Quantum bond vibrations in an acyclic C₁₃H₁₅⁻ skeleton

In a Su–Schrieffer–Heeger model without Coulomb terms, 14 π electrons in all, each of spin ½, move on 13 carbon atoms, bonded along 1–2–3–4–5–6–7–8–9–10, 6–11–12–13. The one-electron matrix h has −t on each of the 12 bonds, and each t is the coordinate of its own untruncated oscillator, with the potential (t − 1)²/κ and the quantum ω. In units of an unstrained bond's hopping, κ = 1 and ω = 0.1. Enclose the ground energy E, counted from the free oscillators' zero-point energy.

Bounds are rounded outwards (lower ones down, upper ones up), and both terms of a bond's energy are rounded so as to lower it. The tables' gaps come from the printed numbers.

At t = 1, det(x + h) = x(x¹² − 12x¹⁰ + 54x⁸ − 114x⁶ + 114x⁴ − 47x² + 5). The occupied Hückel levels are −2.097, −1.698, −1.541, −1.213, −0.845, −0.398, 0, which give −15.584. A Lewis structure that doubles 2–3, 4–5, 6–11, 7–8, 9–10, 12–13, at t = 2, gives E ≤ −6·3 = −18.

At any geometry the electrons' energy is at least −tr|X| + μ, with X = h − μ, and tr|X| ≤ tr(A + XA⁻¹X)/2 for every matrix A > 0. That is quadratic in the t's, so H lies above a set of softened harmonic oscillators. For μ = 0 and a diagonal A, each atom adds −A/2. A bond gains −ct², with c the mean of 1/A on its two atoms, and its ground energy is −c/(1 − κc) + (ω/2)(√(1 − κc) − 1).
A = 2.4, as in McClelland's bound, gives E ≥ −13·1.2 − 12(0.7143 + 0.0119) = −24.3144. Better, take A = 1.9 on the three atoms with one bond, 2.4 on the nine atoms with two bonds and 2.8 on the one atom with three bonds:
three bonds of type 1–2: c = 215/456, 1 − κc = 241/456, energy −0.8922 − 0.0137
six bonds of type 2–2: c = 5/12, 1 − κc = 7/12, energy −0.7143 − 0.0119
three bonds of type 2–3: c = 65/168, 1 − κc = 103/168, energy −0.6311 − 0.0109
So E ≥ −(3·1.9 + 9·2.4 + 1·2.8)/2 − 3·0.9059 − 6·0.7262 − 3·0.642 = −24.0509.

From above, relaxing the bonds to t = 1 + κp, with p the bond order, moves the levels to −3.32, −2.79, −2.57, −2.06, −1.57, −0.94, 0, at an elastic cost of 5.505. From the unrounded levels, that determinant gives E ≤ −20.982, and mixing in states with one phonon and one electron–hole pair gives E ≤ −21.031 (20 ms). The unrounded levels' HOMO–LUMO gap goes from 0.398 to 0.937. The tables give upper minus lower bound relative to the upper bound's gain over Hückel, here 5.447. The choice A = |X|, with μ at the Fermi level, makes the inequality exact at one geometry. At the relaxed one its diagonal is 1.73, 2.31, 1.99, 2.21, 1.96, 2.47, 2.13, 2.13, 2.28, 1.81, 1.92, 2.31, 1.71. The first two rows are worked above, and the last bound is a separate certificate with a full matrix A.
A | E ≥ | gap
a number | −24.3144 | 60%
by number of bonds | −24.0509 | 55%
|X| with every t ≈ 1.64 | no bound: the oscillators are unstable | undefined
|X| at the relaxed geometry | no bound: the oscillators are unstable | undefined
optimized (40 ms) | −21.271 | 4.4%

The optimized A leaves frequencies of 0.25, 0.30, 0.39, 0.41, 0.45, 0.51, 0.62, 0.70, 0.73, 0.75, 0.76, 0.78 times ω. Against the determinant it loses 0.289, 7.5% of that in the potential's minimum and 92.5% in zero-point energy, while the phonon admixture gains 0.049. Uncertified:
bonds | Hückel p | relaxed t | mean t in the lower bound
1–2 | 0.82 | 1.88 | 1.87
2–3 | 0.54 | 1.45 | 1.45
3–4 | 0.67 | 1.72 | 1.69
4–5 | 0.64 | 1.61 | 1.61
5–6 | 0.55 | 1.55 | 1.53
6–7 | 0.46 | 1.35 | 1.38
6–11 | 0.61 | 1.68 | 1.64
7–8 | 0.79 | 1.88 | 1.84
8–9 | 0.48 | 1.35 | 1.37
9–10 | 0.87 | 1.93 | 1.91
11–12 | 0.56 | 1.46 | 1.48
12–13 | 0.81 | 1.88 | 1.85

one change | range of relaxed t | E ≥, relaxed A | E ≥, optimized A | E ≤ | gap
ω = 0.03 | as above | unstable | −21.076 | −20.997 | 1.5%
ω = 0.3 | as above | unstable | −21.766 | −21.115 | 12%
ω = 0.5 | as above | unstable | −22.215 | −21.186 | 18%
ω = 1 | as above | unstable | −23.228 | −21.328 | 33%
κ = 0.1 | 1.04 to 1.09 | −16.154 | −16.153 | −16.121 | 6.0%
κ = 0.2 | 1.09 to 1.18 | −16.723 | −16.721 | −16.660 | 5.7%
κ = 0.3 | 1.13 to 1.27 | −17.291 | −17.288 | −17.200 | 5.4%
κ = 1.2 | 1.39 to 2.13 | unstable | −22.421 | −22.140 | 4.3%
κ = 1.5 | 1.45 to 2.43 | unstable | −24.168 | −23.816 | 4.3%